Sharing the kinetic energy among the terms of the potential −0.5/r^(3/2) + 10r³ + r⁴ in four dimensions

In the continuum in four dimensions, H = −∇² + V(r) (ħ = 1, mass ½), with V(r) = −0.5/r^(3/2) + 10r³ + r⁴. Bound the lowest level E for ℓ = 0, ℓ = 2 and ℓ = 4 by splitting H into three one-term problems. Errors, in brackets, are relative to the kinetic energy.

Bounds are rounded outwards (lower ones down, upper ones up), and the scaled levels ε are rounded down. Errors come from the printed numbers.

Give each term a share x of T = −∇². The lowest level of a sum is at least the sum of the lowest levels, which by scaling are 0.0625ε/x³ for −0.5/r^(3/2), 10^(2/5) x^(3/5) ε for 10r³ and x^(2/3) ε for r⁴. Each ε is the level for coefficients of unit size. It depends on λ, where the centrifugal term is (λ² − ¼)/r². Validated node counts bound ε from below. The best shares make ⟨T⟩ equal in the pieces' own ground states. Next, λ²/r² can have its own shares y, so that a piece's kinetic part is proportional to x(−d²/dr² − 1/(4r²)) + yλ²/r², and its own λ is λ√(y/x). The best y make the pieces agree on ⟨1/r²⟩ too. Moments are uncertified, as is a piece's slack, which is its energy in the true state minus its lowest level. Errors are measured from the middle of the true level's interval.

For ℓ = 0, λ = 1, and the true level has 11.2301 < E < 11.2302, ⟨T⟩ ≈ 7.96 and ⟨1/r²⟩ ≈ 3.98. With ε = −0.0178006, 4.78991 and 5.39422, equal shares give −0.030 + 6.224 + 2.593, or E ≥ 8.78 (31%), and ⟨T⟩ ≈ 0.270, 11.2 and 5.19. Shares 0.143, 0.7671 and 0.0899 give −0.380 + 10.262 + 1.083, or E ≥ 10.96 (3.4%), with ⟨T⟩ ≈ 7.98, 8.03 and 8.03, and ⟨1/r²⟩ ≈ 5.97, 3.83 and 3.70. With both kinds of share:
term | x | y | own λ | ε | level | ⟨1/r²⟩ | share of slack
−0.5/r^(3/2) | 0.027 | 0.216 | 2.8284 | −0.000102323 | −0.3249 | 4.02 | 89%
10r³ | 0.863 | 0.7058 | 0.90435 | 4.5285 | 10.4126 | 4.01 | 3%
r⁴ | 0.11 | 0.0782 | 0.84315 | 4.88034 | 1.1204 | 4.01 | 8%
This sums to E ≥ 11.208 (0.28%), so y removes 92% of the error. The radial function exp(−½(r/b)²) has ⟨H⟩ ≈ 2/b² − 0.453201/b^(3/2) + 33.2335b³ + 6b⁴. At b = 0.501 that is 7.9681 − 1.2780 + 4.1792 + 0.3780, so E ≤ 11.248 (0.22%). The radial function exp(−½(r/b)^2.1) has ⟨H⟩ ≈ 2.19135/b² − 0.477863/b^(3/2) + 28.8368b³ + 4.92844b⁴. At b = 0.525 that is 7.9505 − 1.2562 + 4.1728 + 0.3744, so E ≤ 11.242 (0.15%).

For ℓ = 2, λ = 3, and the true level has 27.38384 < E < 27.38385, ⟨T⟩ ≈ 17.2 and ⟨1/r²⟩ ≈ 1.40. With ε = −0.0000746152, 10.6924 and 12.8431, equal shares give −0.0001 + 13.89 + 6.17, or E ≥ 20.0 (43%), and ⟨T⟩ ≈ 0.00113, 25.0 and 12.3. Shares 0.03, 0.847 and 0.123 give −0.1727 + 24.3111 + 3.1764, or E ≥ 27.314 (0.41%), with ⟨T⟩ ≈ 17.3, 17.2 and 17.2, and ⟨1/r²⟩ ≈ 1.72, 1.40 and 1.37. With both kinds of share:
term | x | y | own λ | ε | level | ⟨1/r²⟩
−0.5/r^(3/2) | 0.0037 | 0.0359 | 9.3447 | −0.000000126848 | −0.15652 | 1.40
10r³ | 0.8563 | 0.8461 | 2.9821 | 10.6364 | 24.34278 | 1.40
r⁴ | 0.14 | 0.118 | 2.7542 | 11.8493 | 3.19481 | 1.40
This sums to E ≥ 27.3810 (0.017%), so y removes 96% of the error. The radial function r² exp(−½(r/b)^2.2) has ⟨H⟩ ≈ 5.01225/b² − 0.247594/b^(3/2) + 61.9426b³ + 12.558b⁴. At b = 0.54 that is 17.18879 − 0.62395 + 9.75373 + 1.06781, so E ≤ 27.3864 (0.015%).

For ℓ = 4, λ = 5, and the true level has 44.86485 < E < 44.86486, ⟨T⟩ ≈ 27.7 and ⟨1/r²⟩ ≈ 0.907. With ε = −0.00000449113, 17.2122 and 21.59, equal shares give −8×10⁻⁶ + 22.36 + 10.38, or E ≥ 32.7 (44%), and ⟨T⟩ ≈ 0.0000682, 40.3 and 20.8. Shares 0.0132, 0.8468 and 0.14 give −0.1220 + 39.1296 + 5.8211, or E ≥ 44.828 (0.13%), with ⟨T⟩ ≈ 27.7, 27.7 and 27.7, and ⟨1/r²⟩ ≈ 1.04, 0.908 and 0.894. With both kinds of share:
term | x | y | own λ | ε | level | ⟨1/r²⟩
−0.5/r^(3/2) | 0.0015 | 0.0148 | 15.706 | −0.00000000615044 | −0.11390 | 0.903
10r³ | 0.8385 | 0.8492 | 5.0318 | 17.3198 | 39.14215 | 0.906
r⁴ | 0.16 | 0.136 | 4.6098 | 19.7982 | 5.83498 | 0.907
This sums to E ≥ 44.8632 (0.0060%), so y removes 96% of the error. The radial function r⁴ exp(−½(r/b)^2.2) has ⟨H⟩ ≈ 7.768373/b² − 0.176159/b^(3/2) + 105.5414b³ + 24.80026b⁴. At b = 0.529 that is 27.75995 − 0.45785 + 15.62391 + 1.94213, so E ≤ 44.8682 (0.012%).